An interlayer exciton in a magnetic field

The carriers' planes are d = 0.2 apart, so v = 1/√(r² + 0.04). In excitonic units the relative motion in the continuum plane has H = −½∇² + V, with V = −v + 0.0078125r² for equal masses and zero pseudomomentum in a field B = 0.25. Enclose E, the third level with angular momentum m = 0.

Bounds are rounded outwards (lower ones down, upper ones up), and coefficients so as to lower each tangent and raise the parabola. Gaps and percentages come from the printed numbers.

Near 0, v ≈ 5 − 62.5r², and far out v ≈ 1/r − 0.02/r³. Since V ≥ −1/r, the Coulomb level with two nodes, n = 5/2, gives E ≥ −1²/(2·2.5²) = −2/25. V is convex in 1/r, so it lies above its tangent at r = 3.7, 0.32 − 1.788/r. Hence E ≥ 0.32 − 1.788²/(2·2.5²) ≥ 0.0642. V is concave in r², so it lies below the parabola −0.2497 + 0.01013r² that touches at r = 6. Its frequency is ω = √0.02026, so E ≤ −0.2497 + 5ω ≤ 0.462.

Some values, each from the unrounded v:
r | r·v | V | tangent | parabola
0.2 | 0.707 | −3.54 | −8.62 | −0.249
0.5 | 0.928 | −1.86 | −3.26 | −0.247
1 | 0.981 | −0.973 | −1.47 | −0.240
3 | 0.998 | −0.262 | −0.276 | −0.159
4 | 0.999 | −0.125 | −0.127 | −0.0876
5 | 0.999 | −0.00453 | −0.0376 | 0.00355
8 | 1.00 | 0.375 | 0.0965 | 0.399
10 | 1.00 | 0.681 | 0.141 | 0.763
30 | 1.00 | 7.00 | 0.260 | 8.87

Temple's E ≥ ⟨H⟩ − variance/(ρ − ⟨H⟩) needs a floor ρ under all but three levels of m = 0. The tangent at r = 4.7, with n = 7/2, gives 0.5173 − 2.62²/(2·3.5²) ≥ 0.2371, which is below E. Counting nodes in a staircase below V gives ρ = 0.565.

Lehmann's and Ritz's bounds from (1 + αr)exp(−αr), with a geometric sequence of α chosen afresh in each row. The moments (uncertified) are Ritz's, and the variance is that of the mixture with the highest Temple bound. Gaps are relative to the last ⟨v⟩.
functions | first α | ratio | ⟨r⟩ | ⟨v⟩ | variance | lower | upper | gap/⟨v⟩ | seconds, given the α
3 | 0.75 | 1.2 | 5.02 | 0.388 | 0.024 | 0.220 | 0.315 | 0.29 | 0.03
4 | 0.5 | 1.2 | 5.60 | 0.301 | 0.017 | 0.250 | 0.308 | 0.18 | 0.03
5 | 0.9 | 1.2 | 5.19 | 0.322 | 0.0042 | 0.276 | 0.292 | 0.050 | 0.06
7 | 0.7 | 1.2 | 5.09 | 0.323 | 0.0015 | 0.2836 | 0.2872 | 0.011 | 0.05
10 | 0.6 | 1.2 | 5.06 | 0.323 | 9.9e-4 | 0.28540 | 0.28615 | 0.0023 | 0.1
14 | 0.7 | 1.2 | 5.06 | 0.323 | 1.4e-5 | 0.285978 | 0.286026 | 1.5e-4 | 0.08
19 | 0.3 | 1.2 | 5.06 | 0.323 | 2.5e-6 | 0.2860141 | 0.2860203 | 1.9e-5 | 0.1

So 0.2860141 ≤ E ≤ 0.2860203. Half of the variance comes from r < 2.3 with three functions, and from r < 9.0 with 19. Relative to ⟨v⟩, the earlier lower bounds fall short of the best upper one by 113% (Coulomb) and 69% (tangent).

Varying B:
B | tangent | parabola | lower | upper
0.0875 | −0.0511 | 0.1197 | 0.01156 | 0.01159
0.175 | 0.0063 | 0.3 | 0.15081 | 0.15083
0.25 | 0.0642 | 0.462 | 0.28601 | 0.28603
0.35 | 0.1497 | 0.683 | 0.47862 | 0.47870
0.7 | 0.475 | 1.4809 | 1.20842 | 1.20867